How much charge puts FBe¹²⁺'s 4fφ level at −3.125?

An electron in ℝ³ has H = −½Δ − λ(9/r_A + 4/r_B) in atomic units, with A and B fixed 0.8 apart. 4fφ is the lowest level with axial angular momentum 3. We enclose the coupling λ at which its energy is −3.125.

Bounds are rounded outwards (lower ones down, upper ones up), and the denominator ⟨P·WP⟩ is rounded down. Gaps come from the printed bounds.

Put ξ = (r_A+r_B)/0.8, η = (r_B−r_A)/0.8 and ψ = (x+iy)³e^(−ξ)P(ξ,η), with AB along z. Times 2r_Ar_B, the equation becomes LP = λWP, with W = 10.4ξ + 4η ≥ 6.4 and
LP = −(ξ²−1)(P_ξξ − 2P_ξ) − 8ξ(P_ξ − P) − (1−η²)(P_ηη − P) + 8ηP_η.
L is symmetric for the weight [(ξ²−1)(1−η²)]³e^(−2ξ), under which ξ and η are independent, with ⟨ξ⟩ = 591/154, ⟨ξ²⟩ = 1259/77, ⟨ξ³⟩ = 11845/154, ⟨ξ⁴⟩ = 4368/11, ⟨η²⟩ = 1/9, ⟨η⁴⟩ = 1/33, ⟨η⁶⟩ = 5/429 and ⟨η⁸⟩ = 7/1287.

λ is the lowest eigenvalue of this problem, and Temple's bound needs a floor ρ under the second. The values of 1/λ are the eigenvalues of the attraction relative to −½Δ + 3.125. For one charge Z they are (2/5)Z times 1/4 (once), 1/5, 1/6, …, from hydrogen's levels at m = 3. By Weyl's inequality, the sum's second is at most A's second plus B's first. So 1/λ₂ ≤ (18/5)(1/5) + (8/5)(1/4), and ρ = 25/28 will do. Adding the two top ones already gives λ ≥ 10/13.

L acts as
L(1) = 1 + 8ξ − η²,
L(η) = 9η + 8ξη − η³,
L(η²) = −2 + 19η² + 8ξη² − η⁴,
L(ξ) = −2 − 7ξ + 10ξ² − ξη²,
so P = 39 + ξ + 16η + 5η² has LP = 27 + 305ξ + 144η + 10ξ² + 128ξη + 56η² + 39ξη² − 16η³ − 5η⁴ and WP = 405.6ξ + 156η + 10.4ξ² + 170.4ξη + 64η² + 52ξη² + 20η³.
Then ⟨P·LP⟩/⟨P·WP⟩ ≈ 61826.44/78481.83, the mean, is between 0.78778 and 0.78779, so λ ≤ 0.78779. The residual f = LP − 0.79WP is
27 − 15.424ξ + 20.76η + 1.784ξ² − 6.616ξη + 5.44η² − 2.08ξη² − 31.8η³ − 5η⁴.
Averaged over η, f² is about 773.52 − 877.56ξ + 347.98ξ² − 55.857ξ³ + 3.1827ξ⁴, and its exact coefficients give ⟨f²⟩ ≤ 62.9. The variance is at most ⟨f²/W⟩/⟨P·WP⟩, and W ≥ 6.4 puts that under 62.9/(6.4×78481.83) ≤ 0.000126. Temple's bound, mean − variance/(ρ − mean), is λ ≥ 0.78778 − 0.000126/(25/28 − 0.78779) ≥ 0.7865.

Goerisch's device recovers what W ≥ 6.4 wastes: for any polynomial w, ⟨f²/W⟩ ≤ 2⟨fw⟩ − ⟨Ww²⟩ + ⟨(f−Ww)²⟩/6.4. From 9.83 at w = 0, the best w of degrees (0,1) in ξ and η gives 4.78 (λ ≥ 0.78720), (1,2) gives 3.37 (λ ≥ 0.78737), (1,4) gives 2.95 (λ ≥ 0.78742), (2,6) gives 1.68 (λ ≥ 0.78757) and (4,8) gives 1.35 (λ ≥ 0.78761).

At w = 0, dropping any term but the 39 from 39 + ξ + 16η + 5η² leaves [0.746, 0.792] without 16η, [0.7838, 0.7879] without 5η² and [0.7847, 0.7880] without ξ.

Lehmann's method maximizes Temple's bound over all P of given degrees in ξ and η, still with ρ = 25/28. The small w has the same degrees as P, and the large w, which the gap refers to, one more in ξ and two more in η. Each row raises whichever degree turns out to help more.
degrees | λ ≥ (small w) | λ ≥ (large w) | λ ≤ | gap/λ | time
(0,0) | 0.7451 | 0.7820 | 0.7916 | 1.2% | 4 ms
(0,1) | 0.7831 | 0.7867 | 0.7881 | 0.18% | 4 ms
(0,2) | 0.78582 | 0.78725 | 0.78791 | 0.084% | 7 ms
(1,2) | 0.78744 | 0.78764 | 0.78775 | 0.014% | 20 ms
(2,2) | 0.787626 | 0.787706 | 0.787739 | 0.0042% | 50 ms
(3,2) | 0.787659 | 0.787719 | 0.787738 | 0.0024% | 80 ms
(3,3) | 0.7877243 | 0.7877308 | 0.7877357 | 0.00062% | 0.1 s
(4,3) | 0.7877317 | 0.7877340 | 0.7877355 | 0.00019% | 0.2 s
(5,3) | 0.78773361 | 0.78773486 | 0.78773545 | 7.5×10⁻⁵% | 0.3 s

By scaling, charges 9 and 4 at the distance 0.8λ have the energy (−3.125)/λ². By the virial theorem, distance times energy falls as they part, so FBe¹²⁺ at 0.8 has 4fφ below (−3.125)/0.787736 ≤ −3.967.